A lower bound from overlapping impurity models for 2-vinylnaphthalene in the Hubbard model

The molecule is C₁₂H₁₀, with the SMILES C=Cc1ccc2ccccc2c1. Its 12 carbons, numbered in that order, have one π orbital each, and the 13 bonds are 1–2–…–12, 3–12 and 6–11. The Hamiltonian is H = −t Σ hᵢⱼ + U Σ nᵢ↑nᵢ↓, where hᵢⱼ = Σσ (c†ᵢσ cⱼσ + h.c.) hops along a bond. Here t = 1 and U = 1, so energies are in units of t.

We bound E₀, the lowest energy of this finite lattice model with 12 π electrons, by writing H as small impurity models plus free electrons.

Bounds are rounded outwards (lower ones down, upper ones up, after a tiny safety margin that can shift even round values). Gaps and their percentages come from the printed numbers.

The Hückel levels are ±2.343, ±1.819, ±1.353, ±1.202, ±0.792 and ±0.546, so 12 free electrons close a shell below a gap of 1.092. The best determinant found gives −13.111 and a Lanczos vector of spin 0 over 853,776 determinants gives E₀ ≤ −13.323. The difference, 0.212, serves as the correlation energy.

Let P be the spin-summed density matrix of free electrons at a temperature τ. For τ = 0.3, the best of seven tried for single atoms, the chemical potential is 0.00 and the occupations, each rounded from its full value, are over 1.99 (×2), 1.98, 1.96, 1.87, 1.72, 0.28, 0.13, 0.04, 0.02 and under 0.01 (×2). In P, atom i is tied to just one other orbital, its bath fᵢ ∝ Σ Pᵢⱼcⱼ over j ≠ i. Since n↑n↓ = 0.5(n − 1)² + 0.5(n − 1), we take from H, for each atom, the two-orbital piece 0.5(nᵢ − 1)² − vΣσ(c†ᵢσfᵢσ + h.c.), with fᵢ normalized. What remains has no interaction, and the lowest energies of all the parts add up to a lower bound, although the fᵢ overlap. A piece's lowest energy is 0.25 − √(0.0625 + 4v²). Below, fᵢ is row i of 100P, rounded and without its smallest entries; v is tuned; and the slack is the piece's mean in the trial state less its bound.

atom | fᵢ ∝ | v | energy ≥ | slack
1 | 81c₂ − 19c₁₂ − 17c₄ + 9c₆ − 5c₈ + 5c₁₀ | 0.27 | −0.3451 | 0.017
2 | 81c₁ + 45c₃ − 8c₅ − 6c₁₁ + 4c₇ | 0.44 | −0.6649 | 0.014
3 | 59c₁₂ + 54c₄ + 45c₂ − 18c₆ − 10c₁₀ + 9c₈ | 0.4 | −0.5882 | 0.025
4 | 69c₅ + 54c₃ − 20c₁₁ − 17c₁ − 13c₇ + 11c₉ | 0.45 | −0.6841 | 0.014
5 | 69c₄ + 54c₆ − 25c₁₂ − 12c₈ − 8c₂ | 0.36 | −0.5122 | 0.023
6 | 55c₇ + 54c₅ + 49c₁₁ − 21c₉ − 18c₃ + 9c₁ | 0.49 | −0.7614 | 0.018
7 | 67c₈ + 55c₆ − 27c₁₀ − 13c₄ + 4c₂ | 0.36 | −0.5122 | 0.022
8 | 67c₇ + 61c₉ − 21c₁₁ − 12c₅ + 9c₃ − 5c₁ | 0.37 | −0.5311 | 0.021
9 | 67c₁₀ + 61c₈ − 21c₆ − 12c₁₂ + 11c₄ | 0.47 | −0.7227 | 0.014
10 | 67c₉ + 54c₁₁ − 27c₇ − 10c₃ + 5c₁ | 0.33 | −0.4558 | 0.025
11 | 56c₁₂ + 54c₁₀ + 49c₆ − 21c₈ − 20c₄ − 6c₂ | 0.62 | −1.0150 | 0.013
12 | 59c₃ + 56c₁₁ − 25c₅ − 19c₁ − 12c₉ | 0.3 | −0.4001 | 0.030

The 12 pieces add up to at least −7.1928. H's one-body matrix less theirs has eigenvalues e = ±1.414, ±0.962, ±0.504, ±0.337 and ±0.001 (twice), and the remainder is Σ e(n − 1) over those orbitals. With 12 electrons Σ e(n − 1) is at least −6.438, so E₀ ≥ −6.438 − 7.1928 = −13.6308. The 12 pieces' slacks add up to 0.236, which is 77% of the 0.3078 between this and the upper bound. The pieces take so much hopping that the gap at the Fermi level shrinks from 1.092 to almost nothing in the remainder.

With P unrounded, τ sets how far the baths reach. A piece can also be a bond with its baths (orthogonalized to it and each other), any one-body terms and tuned shares of U. Each bound is found and verified in about 0.2 s for atoms and 1.1 s for bonds, and gaps are shares of the correlation energy.

τ | neighbours' share of Σ Pᵢⱼ², i ≠ j | E₀ ≥ from 12 atoms | gap | E₀ ≥ from 13 bonds | gap
0.1 | 87% | −13.669 | 163% | −13.423 | 47%
0.2 | 88% | −13.644 | 151% | −13.425 | 48%
0.3 | 91% | −13.633 | 146% | −13.432 | 51%
0.5 | 95% | −13.726 | 190% | −13.455 | 62%
0.7 | 98% | −13.885 | 265% | −13.480 | 74%
1 | 99% | −14.043 | 340% | −13.513 | 90%
2 | 99.9% | −14.212 | 419% | −13.559 | 111%

Without baths, the bounds and gaps are −16.112 (1316%) for atoms, −15.219 (894%) for bonds, −14.290 (456%) for triples and −13.749 (201%) for connected sets of four. At best, −13.423 ≤ E₀ ≤ −13.323. At other U, the best of those temperatures give:

U | best determinant | E₀ ≤ | τ | E₀ ≥ from atoms | gap | τ | E₀ ≥ from bonds | gap
0.5 | −14.611 | −14.664 | 0.2 | −14.754 | 170% | 0.1 | −14.689 | 47%
2 | −10.111 | −10.962 | 0.5 | −11.827 | 102% | 0.7 | −11.252 | 34%
4 | −6.028 | −7.498 | 1 | −9.154 | 113% | 1 | −8.010 | 35%
8 | −3.185 | −4.218 | 2 | −5.893 | 162% | 2 | −4.694 | 46%